Ten impenetrable particles of unequal masses

Point particles of masses 1, 4, 4, 6, 4, 3, 1, 2, 3 and 6 keep that order in a hard box of length 1. H = −Σ(1/mᵢ)∂ᵢ², and ψ vanishes at every contact, so this is a billiard in a 10-simplex. Bound its ground energy E, in units of π².

Bounds are rounded outwards (lower ones down, upper ones up). Percentages come from the printed bounds.

Equal masses m are free fermions with E = 385/m, and adding mass lowers E, so 385/6 ≤ E ≤ 385.

Let s₀, …, s₁₀ be the gaps. Their product φ is positive, and its local energy Hφ/φ, whose minimum is a lower bound (Barta), is 2/(s₀s₁) + 1/(2s₁s₂) + 1/(2s₂s₃) + 1/(3s₃s₄) + 1/(2s₄s₅) + 2/(3s₅s₆) + 2/(s₆s₇) + 1/(s₇s₈) + 2/(3s₈s₉) + 1/(3s₉s₁₀). Apply AM–GM with the weights (8, 2, 4, 3, 4, 3, 7, 4, 4, 4)/43. The resulting monomial is least at s = (8, 10, 6, 7, 7, 7, 10, 11, 8, 8, 4)/86, so π²E ≥ 8×43³/(4⁴·6⁶·7²⁸·8³⁸·9³·10²⁰·11¹¹·12⁴·16⁸·18³·24⁴)^(1/43), or E ≥ 90.73.

Dropping the kinetic energy of every (k + 1)-th particle turns it into a wall that may stand anywhere. A block between walls costs e/length², and by Hölder the blocks together cost at least (Σ∛e)³. Unequal blocks are triangles and tetrahedra, certified by finite elements. Their e and all cube roots are rounded down.

k | frozen particles | blocks' masses and e | cost
1 | 1, 3, 5, 7, 9 | (4) 1/4; (6) 1/6; (3) 1/3; (2) 1/2; (6) 1/6 | (0.629 + 0.550 + 0.693 + 0.793 + 0.550)³ ≥ 33.23
1 | 2, 4, 6, 8, 10 | (1) 1; (4) 1/4; (4) 1/4; (1) 1; (3) 1/3 | (1 + 0.629 + 0.629 + 1 + 0.693)³ ≥ 61.67
2 | 1, 4, 7, 10 | (4, 4) 5/4; (4, 3) 1.450; (2, 3) 2.062 | (1.077 + 1.131 + 1.272)³ ≥ 42.14
2 | 2, 5, 8 | (1) 1; (4, 6) 1.031; (3, 1) 3.111; (3, 6) 1.214 | (1 + 1.010 + 1.459 + 1.066)³ ≥ 93.26
2 | 3, 6, 9 | (1, 4) 2.812; (6, 4) 1.031; (1, 2) 3.643; (6) 1/6 | (1.411 + 1.010 + 1.538 + 0.550)³ ≥ 91.67
3 | 1, 5, 9 | (4, 4, 6) 3.062; (3, 1, 2) 7.924; (6) 1/6 | (1.452 + 1.993 + 0.550)³ ≥ 63.76
3 | 2, 6, 10 | (1) 1; (4, 6, 4) 3.132; (1, 2, 3) 8.116 | (1 + 1.463 + 2.009)³ ≥ 89.43
3 | 3, 7 | (1, 4) 2.812; (6, 4, 3) 3.419; (2, 3, 6) 4.415 | (1.411 + 1.506 + 1.640)³ ≥ 94.63
3 | 4, 8 | (1, 4, 4) 6.327; (4, 3, 1) 6.752; (3, 6) 1.214 | (1.849 + 1.890 + 1.066)³ ≥ 110.9

Each particle moves in k of its k + 1 rows, so E ≥ 33.23 + 61.67 ≥ 94.90, E ≥ (42.14 + 93.26 + 91.67)/2 ≥ 113.5 and E ≥ (63.76 + 89.43 + 94.63 + 110.9)/3 ≥ 119.5. From above, try Πsᵃ, with a power a for each gap.

gap | adjacent Σ1/m | a | Σ(1/m)/(2a − 1) | mean s
s₀ | 1 | 3/2 | 1/2 | 4/42 = 0.095
s₁ | 1 + 1/4 = 5/4 | 7/4 | 1/2 | 4.5/42 = 0.107
s₂ | 1/4 + 1/4 = 1/2 | 5/4 | 1/3 | 3.5/42 = 0.083
s₃ | 1/4 + 1/6 = 5/12 | 5/4 | 5/18 | 3.5/42 = 0.083
s₄ | 1/6 + 1/4 = 5/12 | 5/4 | 5/18 | 3.5/42 = 0.083
s₅ | 1/4 + 1/3 = 7/12 | 5/4 | 7/18 | 3.5/42 = 0.083
s₆ | 1/3 + 1 = 4/3 | 7/4 | 8/15 | 4.5/42 = 0.107
s₇ | 1 + 1/2 = 3/2 | 7/4 | 3/5 | 4.5/42 = 0.107
s₈ | 1/2 + 1/3 = 5/6 | 3/2 | 5/12 | 4/42 = 0.095
s₉ | 1/3 + 1/6 = 1/2 | 5/4 | 1/3 | 3.5/42 = 0.083
s₁₀ | 1/6 | 1 | 1/6 | 3/42 = 0.071

With Σ(2a + 1) = 42 and the fourth column's sum, Dirichlet's integral gives π²E ≤ 41×40×(779/180)/4. A polynomial factor improves on it:

degree | terms | E ≤ | excess over 119.5 | time
0 | 1 | 179.8 | 50% | 8 ms
1 | 11 | 175.8 | 47% | 9 ms
2 | 66 | 162.8 | 36% | 20 ms
3 | 286 | 158.6 | 33% | 0.2 s

So 119.5 ≤ E ≤ 158.6, where the lower bound is that of k = 3. The last trial state has the mean gaps (0.100, 0.109, 0.081, 0.077, 0.077, 0.086, 0.114, 0.117, 0.097, 0.082, 0.060).